How low can the lattice energy of rigid-ion LaMoN₃ be, over all crystal structures?

Ions are modelled as classical hard spheres with central point charges: La³⁺ of radius 1.15 Å, Mo⁶⁺ of radius 0.45 Å and N³⁻ of radius 1.45 Å. Two ions that don't overlap have the energy Z_i Z_j/r, with r in Å, so the unit is e²/(4πε₀ Å), about 14.4 eV. The radii only define a model, which needn't reproduce a real compound. Bound E₀, the infimum of the Ewald energy per formula unit over all periodic arrangements with the composition LaMoN₃, at any density and with any cell.

Bounds are rounded outwards (lower ones down, upper ones up), and the separate crystals' energies up. Gaps come from the printed bounds, as does the final percentage saved, which is rounded up.

Onsager spreads each charge over its ion's surface. By Newton's theorem no pair energy changes, and the total with the self-energies Z²/(2R) is a nonnegative field energy. So E₀ ≥ −(9/1.15 + 36/0.45 + 27/1.45)/2 ≈ −(7.8261 + 80 + 18.6207)/2 ≥ −53.3. Shells of like sign may overlap, since that only lowers their repulsion. So the cations' shells can grow by δ if the anions' shrink by δ. The best δ solves 9/(1.15 + δ)² + 36/(0.45 + δ)² = 27/(1.45 − δ)², and δ = 0.59 gives E₀ ≥ −(9/1.74 + 36/1.04 + 27/0.86)/2 ≈ −(5.1724 + 34.6154 + 31.3953)/2 ≥ −35.60.

The contact distances are La–La 2.3, La–Mo 1.6, La–N 2.6, Mo–Mo 0.9, Mo–N 1.9, N–N 2.9, and the radius ratios are 0.79 and 0.31. Each structure type (or its antitype) below has its free parameters tuned within a range and is shrunk until ions touch. Only the nearest shells are listed.
type | N around La | N around Mo | touching, to 0.5% | volume (Å³) | E, at most
tilted perovskite (c/a = 2.48) | 3 at 2.60, 6 at 2.90 | 6 at 2.05, 6 at 4.37 | La–N, N–N | 67.3 | −27.29
cubic perovskite | 12 at 2.90, 24 at 5.02 | 6 at 2.05, 24 at 4.59 | N–N | 69.0 | −27.16
ilmenite (c/a = 3.5) | 6 at 2.61, 3 at 3.76 | 3 at 1.90, 3 at 2.37 | La–N, Mo–N, N–N | 77.0 | −26.62
BaNiO₃ (c/a = 0.8) | 12 at 2.96–2.98, 15 at 5.11–5.12 | 6 at 2.05, 6 at 3.93 | N–N | 73.1 | −25.19
The first is R-3c (hexagonal axes) with a = 5.728 and c/a = 2.48, La at (0, 0, 1/4), Mo at (0, 0, 0), N at (0.454, 0, 1/4). Separate crystals, LaN (CsCl type, −6.10) + MoN₂ (ideal cristobalite type, −21.09), give −27.19.
The tilted perovskite type lies 8.31 above the better smearing bound. No shells overlap in it, so all of that is field energy.

More generally, replace each pair energy by a smooth h_ij(r) that is no larger beyond contact. If the matrix of Fourier transforms ĥ_ij(k) is positive semidefinite, the sum of h over all pairs and self-pairs is a sum of squares over k, so E₀ ≥ −[h_LaLa(0) + h_MoMo(0) + 3h_NN(0)]/2. A semidefinite program takes h_ij as a Gaussian-smoothed pair energy plus a polynomial in r² times a Gaussian, and interval arithmetic verifies it. Its dual is the relaxed optimum, a set of neighbour shells (uncertified, and counted only above 0.02 neighbours) that no crystal need have. Gaps are relative to the best lattice energy found.
method | N touching La | N touching Mo | h_LaLa(0), h_MoMo(0), h_NN(0) | lower bound | gap | seconds (per Gaussian width)
ionic radii | – | – | 7.826, 80.000, 6.207 | −53.3 | 95% | –
shifted radii | – | – | 5.172, 34.615, 10.465 | −35.60 | 30% | –
degree 3 | 2.26 | 8.13 | 4.362, 25.402, 10.519 | −30.67 | 12% | 1.6
degree 7 | 2.98 | 7.05 | 4.221, 25.043, 10.087 | −29.77 | 9.1% | 2.5
degree 15 | 3.11 | 6.93 | 4.201, 25.025, 10.050 | −29.69 | 8.8% | 3.7
degree 23 | 3.11 | 6.93 | 4.200, 25.026, 10.048 | −29.69 | 8.8% | 9.0
So −29.69 ≤ E₀ ≤ −27.29.

nearest shells | relaxed optimum | tilted perovskite type
La around La | 4.08 at 4.61, 5.14 at 6.87 | 6 at 4.07, 12 at 5.73–5.78
Mo around La | 3.07 at 3.93, 4.71 at 6.14 | 8 at 3.51–3.55, 24 at 6.72–6.78
N around La | 3.11 at 2.60, 6.52 at 4.41 | 3 at 2.60, 6 at 2.90
Mo around Mo | 10.2 at 3.26, 2.88 at 3.94 | 6 at 4.07, 12 at 5.73–5.78
N around Mo | 6.93 at 1.90, 21.2 at 3.69 | 6 at 2.05, 6 at 4.37
N around N | 12.6 at 2.90, 10.6 at 4.40 | 8 at 2.90, 2 at 3.72
Without the hard cores between like charges, the bound falls to −31.83, and the optimum has N–N pairs at 2.27.

So forming LaMoN₃ from the separate crystals above can save at most 9.2% of their lattice energy.